Spectral gap of a quantum graph with 13 vertices and 21 wires

The wires are BL, GJ, HJ, HK, KL of length 1; AB, AL, BC, DF, DG, EH, FI, FM, GI of length 2; AD, BI, CE, CI, EK, GH, JK of length 3. The Hamiltonian is −d²/dx², with ψ continuous and outgoing slopes that add up to zero at each vertex, so λ₁ = 0. Bound the gap λ₂. Does an extra wire raise it or lower it?

Bounds are rounded outwards (lower ones down, upper ones up). Percentages and ratios come from the printed bounds.

Cutting FM disconnects the graph, so rearrangement compares it only with an interval of the same length 44 (Nicaise): λ₂ ≥ π²/1936 ≥ 0.00509.

From above, take ψ linear on each wire, with A = 0, B = −1, C = −2, D = 5, E = −6, F = 9, G = 0, H = −4, I = 3, J = −3, K = −4, L = −2, M = 12.

wire | ℓ | ∫ψ′² | ∫ψ | ∫ψ²
AB | 2 | 1/2 | −1 | 2/3
AD | 3 | 25/3 | 15/2 | 25
AL | 2 | 2 | −2 | 8/3
BC | 2 | 1/2 | −3 | 14/3
BI | 3 | 16/3 | 3 | 7
BL | 1 | 1 | −3/2 | 7/3
CE | 3 | 16/3 | −12 | 52
CI | 3 | 25/3 | 3/2 | 7
DF | 2 | 8 | 14 | 302/3
DG | 2 | 25/2 | 5 | 50/3
EH | 2 | 2 | −10 | 152/3
EK | 3 | 4/3 | −15 | 76
FI | 2 | 18 | 12 | 78
FM | 2 | 9/2 | 21 | 222
GH | 3 | 16/3 | −6 | 16
GI | 2 | 9/2 | 3 | 6
GJ | 1 | 9 | −3/2 | 3
HJ | 1 | 1 | −7/2 | 37/3
HK | 1 | 0 | −4 | 16
JK | 3 | 1/3 | −21/2 | 37
KL | 1 | 4 | −3 | 28/3
all | 44 | 611/6 | −6 | 745

With its mean removed, λ₂ ≤ (611/6)/(745 − (−6)²/44) = 6721/49116 ≤ 0.1369.

On all such functions, ∫ψ′² − 0.135∫ψ² has the diagonal (1.018, 1.973, 0.8067, 1.018, 0.8067, 1.23, 1.973, 2.518, 1.217, 2.108, 2.307, 2.32, 0.41) and the off-diagonals −1.0225 for ℓ = 1, −0.545 for ℓ = 2 and −0.4008 for ℓ = 3. Of its pivots 1.02, 1.68, 0.630, 0.826, 0.549, 0.869, 1.46, 1.84, −0.793, 1.92, 1.59, 1.79, 0.0051, one is negative, so these functions' gap exceeds 0.135. The rest of a general ψ vanishes at the vertices, adds its energy without a cross term, and costs at least π²/9. By Cauchy–Schwarz, 1/λ₂ ≤ 1/0.135 + 9/π², so λ₂ ≥ 0.1202. Dividing the wires into equal elements, the same two arguments give:

length | nodes | lower | upper | width/upper | time
1 | 36 | 0.1282 | 0.1300 | 1.4% | 2 ms
1/2 | 80 | 0.12844 | 0.12887 | 0.33% | 4 ms
1/4 | 168 | 0.12850 | 0.12861 | 0.086% | 20 ms
1/8 | 344 | 0.128514 | 0.128541 | 0.021% | 0.1 s

On a wire of length ℓ, a solution of energy k² is fixed by its end values, which allows an exact count. The number of levels below k² is Σ⌊kℓ/π⌋ plus the number of negative Gaussian pivots of the vertex matrix with diagonal Σ cot kℓ and off-diagonals −1/sin kℓ.

Here every kℓ is below π, so only the pivots count.

k | pivots, A to M | count
0.35849 | 2.83, 4.69, 1.73, 2.28, 1.47, 2.42, 4.05, 5.06, −2.60, 5.06, 4.22, 4.93, 6.9×10⁻⁵ | 1
0.3585 | 2.83, 4.69, 1.73, 2.28, 1.47, 2.42, 4.05, 5.06, −2.60, 5.06, 4.22, 4.93, −4.9×10⁻⁵ | 2

The count alone gives 0.1285150 ≤ λ₂ ≤ 0.1285223, and its lower bound is 25 times the first one.

An extra wire adds both a connection and some length. The same count is repeated for four of the 78 pairs of vertices, starting where the trial ψ differs most.

added | ℓ | trial ψ at its vertices | new λ₂ ≥ | new λ₂ ≤ | change of midpoint
EM | 1 | −6, 12 | 0.19310 | 0.19311 | +50%
EM | 3 | −6, 12 | 0.18039 | 0.18040 | +40%
EM | 8 | −6, 12 | 0.084348 | 0.084349 | −34%
IM | 1 | 3, 12 | 0.13937 | 0.13938 | +8.4%
IM | 3 | 3, 12 | 0.11831 | 0.11832 | −7.9%
IM | 8 | 3, 12 | 0.068207 | 0.068208 | −47%
EL | 1 | −6, −2 | 0.13129 | 0.13130 | +2.2%
EL | 3 | −6, −2 | 0.12406 | 0.12407 | −3.5%
EL | 8 | −6, −2 | 0.096039 | 0.096040 | −25%
KL | 1 | −4, −2 | 0.12958 | 0.12959 | +0.83%
KL | 3 | −4, −2 | 0.12452 | 0.12453 | −3.1%
KL | 8 | −4, −2 | 0.099620 | 0.099621 | −22%

Among these, the largest rise is 50%, for EM of length 1, and the largest fall is 47%, for IM of length 8.